Three proposed lower bounds for three attracting masses, 5, 7 and 7

In the 3D continuum (ħ = 1), three particles with masses 5, 7 and 7 have
H = p₁²/10 + p₂²/14 + p₃²/14 − 1/r₁₂ − 3/r₁₃ − 3/r₂₃.
E is the bottom of the spectrum at zero total momentum, with no exchange symmetry imposed.
Test these claims.
(a) Pair 23 has at least −63/4, and particle 1, with reduced mass 70/19, is bound best when the pair is one point, so E ≥ −63/4 − (70/19)·4²/2.
(b) Give the pairs 12/19, 12/19 and 14/19 of their own relative kinetic energy, which divides their ground states by those numbers: E ≥ −(35/24)/(12/19) − (105/8)/(12/19) − (63/4)/(14/19).
(c) E is concave in the inverse masses and couplings, so they may be replaced by their means, 17/105 and 7/3. Hall and Post's bound then gives E ≥ −(9/8)·(7/3)²/(17/105).

Final and intermediate bounds are rounded outwards (lower ones down, upper ones up) unless marked otherwise, with their coefficients rounded in the safe direction. Gaps come from the printed bounds.

1. A trial state. Any state's mean energy bounds E from above. Put r₁₂ = x + y, r₁₃ = x + z, r₂₃ = y + z, with volume r₁₂r₁₃r₂₃ dx dy dz. For the weight exp(−αx − βy − γz), let Π = αβγ. In units of 1/Π³, the overlap (the integral of 1) is 2(α + β + γ)(αβ + αγ + βγ) − 4Π, and the integral of 1/r₁₂ is 2α²β² + (α + β + γ)Π. By parts, ψ = e^(−F) has ⟨p²⟩ = ⟨∇²F⟩/2. Take ψ = exp(−r₁₂ − 3r₁₃/2 − 2r₂₃).
ψ² has (α, β, γ) = (5, 6, 7), Π = 210 and overlap 2·18·107 − 4·210 = 3012. 1/r₁₂ gives 2·30² + 3780 = 5580, 1/r₁₃ gives 2·35² + 3780 = 6230 and 1/r₂₃ gives 2·42² + 3780 = 7308.
Then p₁² gives 5580 + (3/2)·6230 = 14925, p₂² gives 5580 + 2·7308 = 20196 and p₃² gives (3/2)·6230 + 2·7308 = 23961. The kinetic energy is 0.1·14925 + (1/14)·20196 + (1/14)·23961 = 32526/7 and the net attraction is 5580 + 3·6230 + 3·7308 = 46194.
Multiplying the exponents by λ gives ⟨H⟩ ≤ 1.5427λ² − 15.336λ. At λ ≈ 4.971, E ≤ −15.336²/(4·1.5427) ≤ −38.11.

2. A bound that holds. Each of these momenta is conjugate to its pair's separation, and is squared using p₁ + p₂ + p₃ = 0:
k₁₂ = 0.6p₁ − 0.4p₂, k₁₂² = 0.6p₁² + 0.4p₂² − 0.24p₃²
k₁₃ = 3p₁/4 − p₃/4, k₁₃² = 3p₁²/4 − 3p₂²/16 + p₃²/4
k₂₃ = 0.6p₂ − 0.4p₃, k₂₃² = −0.24p₁² + 0.6p₂² + 0.4p₃²
The kinetic energy is at least 0.0514k₁₂² + 0.132k₁₃² + 0.126k₂₃², term by term:
p₁²: 0.6·0.0514 + (3/4)·0.132 − 0.24·0.126 ≤ 0.1
p₂²: 0.4·0.0514 − (3/16)·0.132 + 0.6·0.126 ≤ 1/14
p₃²: −0.24·0.0514 + (1/4)·0.132 + 0.4·0.126 ≤ 1/14
As ak² − g/r ≥ −g²/(4a), E ≥ −(1/0.0514 + 9/0.132 + 9/0.126)/4 ≥ −39.77.

3. The claims.
(a) comes to −45.23 (rounded down), and is sound. In Jacobi coordinates the kinetic energy has no cross term, and at fixed r₂₃ the outer part can be shared as 1 : 3 between two atoms.
(b) comes to −44.47 (rounded down), and is sound. At zero total momentum the pairs' kinetic energies add up to the total with the weights (mᵢ + mⱼ)/19, which are 12/19, 12/19 and 14/19.
(c) comes to −37.84 (rounded down), and is false: the trial state lies at least 0.27 below it. Concavity runs the other way: the symmetric system is the mean of the six relabellings of this one, so its energy is at least E.

Result: −39.77 ≤ E ≤ −38.11. Relative to the trial state's total binding, 38.11, the gaps are 4.4% (shared kinetic energy), 18.7% (claim (a)) and 16.7% (claim (b)).